A lower bound on the ⁴S° energy of Hg⁷³⁺, starting from three moments of the distance between electrons

In Hg⁷³⁺, N = 7 electrons move around a fixed nucleus of charge Z = 80. In atomic units their nonrelativistic Hamiltonian is H = Σ h_i + Σ 1/r_ij, with h = −½∇² − Z/r and the second sum over the 21 pairs. We bound E, the lowest energy with total spin S = 3/2, orbital angular momentum L = 0 and odd parity, in the continuum and not just in a basis set. H conserves those and the z components of S and L, so we fix them all. States and levels of H always mean those of this sector. Working is shown rounded, but the final bounds have been verified in interval arithmetic from the exact integrals. Bounds on E are rounded outwards, and the windows between them come from the printed numbers. Some other working uses unrounded values, so its last digits may not match, and a number printed as zero may only be small.

Shells and pairs
The levels of h are −Z²/2n², which is −3200 for the K shell (1s) and −800 for the L shell (2s and 2p). Call everything orthogonal to them external, or X. There h ≥ −Z²/18 = −355.6. The lowest occupation of the shells is K²L⁵, with a one-electron energy of −(13/8)Z² = −10400. Its only ⁴S° term comes from the configuration 1s² 2s² 2p³.

The mean of any function of r₁₂ in a pair state is a combination of the direct and exchange radial integrals F^k and G^k of its k-th Legendre component. For Z = 1 these are:
integral | r₁₂ | 1/r₁₂ | 1/r₁₂²
F⁰(1s,1s) | 35/16 | 5/8 | 2/3
F⁰(1s,2s) | 1007/162 | 17/81 | 0.09007
G⁰(1s,2s) | −896/19683 | 16/729 | 512/10935
F⁰(1s,2p) | 2549/486 | 59/243 | 0.08833
G¹(1s,2p) | −896/2187 | 112/2187 | 256/3645
F⁰(2s,2s) | 2167/256 | 77/512 | 4/105
F⁰(2s,2p) | 2001/256 | 83/512 | 17/420
G¹(2s,2p) | −837/256 | 45/512 | 3/56
F⁰(2p,2p) | 1815/256 | 93/512 | 11/210
F²(2p,2p) | −165/256 | 45/512 | 2/21

They scale as 1/Z, Z and Z². Here are the pair states at Z = 80, with the mean number of pairs that the ⁴S° term has in each.
pair | number | integrals | ⟨r₁₂⟩ | ⟨1/r₁₂⟩ | ⟨1/r₁₂²⟩
1s² ¹S | 1 | F⁰ | 0.02734 | 50.00 | 4267
1s2s ¹S | 1 | F⁰ + G⁰ | 0.07713 | 18.55 | 876.1
1s2s ³S | 3 | F⁰ − G⁰ | 0.07827 | 15.03 | 276.8
1s2p ¹P° | 3/2 | F⁰ + (1/3)G¹ | 0.06385 | 20.79 | 715.1
1s2p ³P° | 9/2 | F⁰ − (1/3)G¹ | 0.06727 | 18.06 | 415.5
2s² ¹S | 1 | F⁰ | 0.1058 | 12.03 | 243.8
2s2p ¹P° | 3/2 | F⁰ + (1/3)G¹ | 0.08408 | 15.31 | 373.3
2s2p ³P° | 9/2 | F⁰ − (1/3)G¹ | 0.1113 | 10.62 | 144.8
2p² ¹S | 0 | F⁰ + (2/5)F² | 0.08540 | 17.34 | 579.0
2p² ³P | 3 | F⁰ − (1/5)F² | 0.09023 | 13.12 | 213.3
2p² ¹D | 0 | F⁰ + (1/25)F² | 0.08830 | 14.81 | 359.6
The pairs 2s² ¹S and 2p² ¹S have the same symmetry. The element between them, −G¹(2s,2p)/√3, is 0.02360 for r₁₂ and −4.059 for 1/r₁₂.

The upper bound
Summed over the pairs, the repulsion is 50.00 + 18.55 + 3·15.03 + (3/2)·20.79 + (9/2)·18.06 + 12.03 + (3/2)·15.31 + (9/2)·10.62 + 3·13.12 = 348.3, so the hydrogenic state has the energy −10051.7. With Z − q in place of Z in its orbitals, it has −(13/8)(Z² − q²) + 4.354(Z − q). That is least at q = 1.34, and gives E ≤ −10054.6. Hydrogenic orbitals with the separate charges 79.6 for 1s, 78.2 for 2s and 77.2 for 2p, made orthogonal in order of n, give E ≤ −10056.2.

A first lower bound
Bazley's inequality says that 1/r₁₂ ≥ Π(Π r₁₂ Π)⁻¹Π for any projector Π on pair states. For each pair we may choose Π according to where the other electrons are, since that commutes with everything that acts on the pair. Take Π to project on the KK, KL or LL pair states, whichever makes the number of K electrons 2. The resulting Hamiltonian conserves the occupation of the shells. With two K electrons, each pair within the K and L shells keeps a repulsion of 1/⟨r₁₂⟩. The exception is 2s² ¹S with 2p² ¹S, whose 2 × 2 matrix has to be inverted. That gives them 10.07 and 12.48, with −2.783 between them. All other pairs keep nothing.

In K²L⁵ the repulsion kept is 36.57 + 12.96 + 3·12.78 + (3/2)·15.66 + (9/2)·14.87 + 10.07 + (3/2)·11.89 + (9/2)·8.982 + 3·11.08 = 279.8, which gives an energy of −10120.2. In K²L⁴X, the K and L electrons must have spin 1 or 2. Of such terms, 1s² 2s² 2p² with 1s² 2p⁴ ³P keeps the least repulsion, 36.57 + 12.96 + 3·12.78 + 15.66 + 3·14.87 + 10.07 + 11.89 + 3·8.982 + 11.08 = 208.1 in 1s² 2s² 2p², likewise 224.5 in 1s² 2p⁴, and −1.6 between them. The lower eigenvalue of that matrix is 208.0. In the same way, each other occupation that occurs in the sector has a floor under its energy.
occupation | one-electron energy ≥ | lowest term | repulsion kept | floor
K²L⁴X | −9955.6 | 1s² 2s² 2p² with 1s² 2p⁴ ³P | 208.0 | −9747.6
K²L³X² | −9511.1 | 1s² 2s² 2p with 1s² 2p³ ²P° | 147.1 | −9364.0
KL⁵X | −7555.6 | – | 0 | −7555.6
KL⁴X² | −7111.1 | – | 0 | −7111.1
L⁶X | −5155.6 | – | 0 | −5155.6
L⁵X² | −4711.1 | – | 0 | −4711.1
Of the remaining occupations that symmetry doesn't rule out, K²L²X³ has the lowest floor, −8969.4.
Every floor is higher, so E ≥ −10120.2.

Spending the spare energy
The other occupations have energy to spare, and we can trade it for more repulsion in the lowest one. Write V = 1/r₁₂, W = Π(Π r₁₂ Π)⁻¹Π and Q = 1 − Π. Bazley's inequality loses Δ = ΠVΠ − W. For any operator Y, expanding (1 − r₁₂Y)†V(1 − r₁₂Y) ≥ 0 gives V ≥ Y + Y† − Y†r₁₂Y. With Y = (1 − τ)W + τVΠ, that is V ≥ ΠVΠ − (1 − τ)²Δ + τ(QVΠ + ΠVQ). The last term takes the pair out of Π, and we remove it by completing a square with any κ > 0:
V ≥ ΠVΠ − (1 − τ)²Δ − τ²σ²/κ − κQ, where σ² = ΠV²Π − (ΠVΠ)².
The best τ is Δκ/(Δκ + σ²), which recovers τΔ. In return, a pair that is outside Π now attracts with strength κ. We use this only where the other electrons' shells are those of K²L⁵ less a pair in Π, with its own κ and τ for KK, KL and LL pairs, and keep Bazley's inequality elsewhere.

For example, 1s2p ³P° has Δ = 18.06 − 1/0.06727 = 3.19 and σ² = 415.5 − 18.06² = 89.4. For small κ a class of pairs recovers about κΔ²/σ². Q can be divided as well. Let a pair with both electrons external pay κ′ in place of κ. If σ′² is the share of σ² that comes from such states, then σ²/κ becomes (σ² − σ′²)/κ + σ′²/κ′. Finding σ′² takes further exact integrals, beyond the three moments. Summed over the pairs:
pairs | Δ | σ² | σ′² | Δ²/σ²
KK | 13.4 | 1767 | 1226 | 0.10
KL | 34.4 | 1511 | 559 | 0.78
LL | 20.6 | 557 | 292 | 0.76

Each other occupation pays for every pair whose removal leaves the same shells as removing a pair from K²L⁵. Its spare energy, the height of its floor above −10120.2, has to cover both that payment and the gain in the bound.
occupation | spare energy | payment
K²L⁴X | 372.6 | 2κ_KL + 4κ_LL
K²L³X² | 756.2 | κ′_LL
KL⁵X | 2565 | κ_KK + 5κ_KL
KL⁴X² | 3009 | κ′_KL
L⁶X | 4965 | 6κ_KK
L⁵X² | 5409 | κ′_KK

The occupation with the least to spare for each payment is K²L⁴X. A unit of its spare energy buys at first 0.78/2 = 0.39 from KL pairs or 0.76/4 = 0.19 from LL pairs, if κ′ = κ. It pays nothing for KK pairs, so only the other occupations limit κ_KK. We optimize the prices in several forms, to two digits, and note which occupation has the least left over.
form | κ_KK | κ_KL | κ_LL | κ′_KK | κ′_KL | κ′_LL | least left over | gain
all equal | 55 | 55 | 55 | 55 | 55 | 55 | K²L⁴X | 36.9
only KK pairs | 820 | 0 | 0 | 820 | 0 | 0 | L⁶X | 11.6
only KK and KL pairs | 820 | 160 | 0 | 820 | 160 | 0 | L⁶X | 38.6
only KK and LL pairs | 820 | 0 | 86 | 820 | 0 | 86 | K²L⁴X | 27.2
κ′ = κ in each class | 810 | 97 | 33 | 810 | 97 | 33 | K²L⁴X | 46.6
all free | 810 | 95 | 32 | 5300 | 2900 | 700 | K²L⁴X | 53.6

The proof
KK pairs: σ²/κ is 541/810 + 1226/5300 = 0.899, so take τ = 0.94 ≈ 13.4/(13.4 + 0.899). The loss is 0.06²·13.4 + 0.94²·0.899 = 0.842.
KL pairs: σ²/κ is 952/95 + 559/2900 = 10.2, so take τ = 0.77 ≈ 34.4/(34.4 + 10.2). The loss is 0.23²·34.4 + 0.77²·10.2 = 7.87.
LL pairs: σ²/κ is 265/32 + 292/700 = 8.70, so take τ = 0.70 ≈ 20.6/(20.6 + 8.70). The loss is 0.30²·20.6 + 0.70²·8.70 = 6.12.
So K²L⁵ keeps a repulsion of 348.3 − 14.9 = 333.4, for an energy of −10066.6. After paying, the lowest other floors are −9747.6 − 2·95 − 4·32 = −10065.6 for K²L⁴X, −9364.0 − 700 = −10064.0 for K²L³X² and −5155.6 − 6·810 = −10015.6 for L⁶X.

Result
−10066.6 ≤ E ≤ −10056.2. The window of 10.4 is 3.0% of the hydrogenic state's repulsion, where Bazley's inequality alone left 64.0.